Quantum Max Cut on a graph with 14 vertices and 24 edges

On 14 qubits, hᵢⱼ = (1 − SWAPᵢⱼ)/2 projects on a singlet. Bound the top eigenvalue λ of Σ hᵢⱼ over the 24 edges 1–2, 1–6, 2–3, 2–9, 2–13, 2–14, 3–4, 4–5, 4–8, 4–12, 4–13, 5–6, 6–7, 6–10, 6–13, 7–8, 7–9, 8–9, 10–11, 10–13, 11–12, 11–14, 12–13, 13–14.

Bounds are rounded outwards (lower ones down, upper ones up). Percentages come from the printed bounds, and the share of λ that the matching achieves is rounded down.

Any state's score bounds λ from below. A maximum cut, {1,3,5,8,9,10,12,13,14} | {2,4,6,7,11}, misses 6–7, 8–9, 10–13, 12–13, 13–14, and scores 19/2 as a product state. Singlets on the matching 2–9, 4–12, 5–6, 7–8, 10–11, 13–14 leave 1/4 on the other edges, and score 6 + 18/4 = 10.5.

From above, a star of d edges has Σh ≤ (d+1)/2, so the positive parts of 2⟨h⟩ − 1 form a fractional matching. Its dual, yᵢ + yⱼ ≥ 1 with y = 1 on {2,4,6,11,13} and 1/2 on {7,8,9} (0 elsewhere), gives λ ≤ (24 + 6.5)/2 = 15.25.

Squares of Hermitian operators are nonnegative, and expand by h² = h and {hᵢⱼ, hᵢₖ} = (hᵢⱼ + hᵢₖ − hⱼₖ)/2. Images are under the 6 symmetries generated by (2 6)(3 5)(7 9)(10 14) and (1 3)(4 6)(7 8)(10 12).
  (2 − (h₁,₂ + h₂,₃ + h₂,₉))² = 4 − 2(h₁,₂ + h₂,₃ + h₂,₉) − 0.5(h₁,₃ + h₁,₉ + h₃,₉), weight 3, 3 images
  (2 − (h₁₀,₁₁ + h₁₁,₁₂ + h₁₁,₁₄))² = 4 − 2(h₁₀,₁₁ + h₁₁,₁₂ + h₁₁,₁₄) − 0.5(h₁₀,₁₂ + h₁₀,₁₄ + h₁₂,₁₄), weight 3
  (3 − 2(h₂,₁₃ + h₂,₁₄ + h₁₃,₁₄))² = 9 − 6(h₂,₁₃ + h₂,₁₄ + h₁₃,₁₄), weight 1, 3 images
  (3 − 2(h₇,₈ + h₇,₉ + h₈,₉))² = 9 − 6(h₇,₈ + h₇,₉ + h₈,₉), weight 1
The weighted sum is ≥ 0, with constant 3×3×4 + 3×4 + 3×9 + 9 = 84. Dropping non-edges, each coefficient of −h should reach 6:
  1–2, 1–6, 2–3, 3–4, 4–5, 5–6: 3×2 = 6
  2–9, 4–8, 6–7: 3×2 = 6
  2–13, 4–13, 6–13: 6
  2–14, 4–12, 6–10: 6
  7–8, 7–9, 8–9: 6
  10–11, 11–12, 11–14: 3×2 = 6
  10–13, 12–13, 13–14: 6
So λ ≤ 84/6 = 14.

Diagonalization certifies 12.7137 ≤ λ ≤ 12.7138. Measured from the lower end, the stars are 20% off and these squares 10%. At level k of a hierarchy, a semidefinite program finds the best sum of squares of degree-k polynomials in Paulis or swaps:
  Pauli level 1 (25 moments): λ ≤ 18.0583, 42% off
  swap level 1 (587 moments, 0.3 s): λ ≤ 13.1240, 3.2% off
  Pauli level 2 (587 moments, 0.6 s): λ ≤ 12.9752, 2.1% off

Uncertified ⟨h⟩ at swap level 1 (in brackets, one of several top eigenstates, symmetrized), for one edge of each symmetry class: 0.61 (0.64) on 1–2, 0.61 (0.50) on 2–9, 0.32 (0.29) on 2–13, 0.44 (0.39) on 2–14, 0.50 (0.49) on 7–8, 0.66 (0.66) on 10–11, 0.62 (0.63) on 10–13.

Total spin 7 scores 0. For each lower total spin S, the top eigenvalue, and its bound from swap level 1 with ⟨hS²⟩ = S(S+1)⟨h⟩ imposed:
  S = 6, irrep [13,1], dimension 14 − 1 = 13: 3.879; bound 3.879
  S = 5, irrep [12,2], dimension 91 − 14 = 77: 6.664; bound 6.930
  S = 4, irrep [11,3], dimension 364 − 91 = 273: 9.252; bound 9.591
  S = 3, irrep [10,4], dimension 1001 − 364 = 637: 11.205; bound 11.528
  S = 2, irrep [9,5], dimension 2002 − 1001 = 1001: 12.135; bound 12.716
  S = 1, irrep [8,6], dimension 3003 − 2002 = 1001: 12.714; bound 13.104
  S = 0, irrep [7,7], dimension 3432 − 3003 = 429: 12.474; bound 12.894
Only S = 0, 1 and 2 have bounds reaching λ.

By the printed squares alone, the matching achieves 10.5/14 ≥ 75.0% of λ.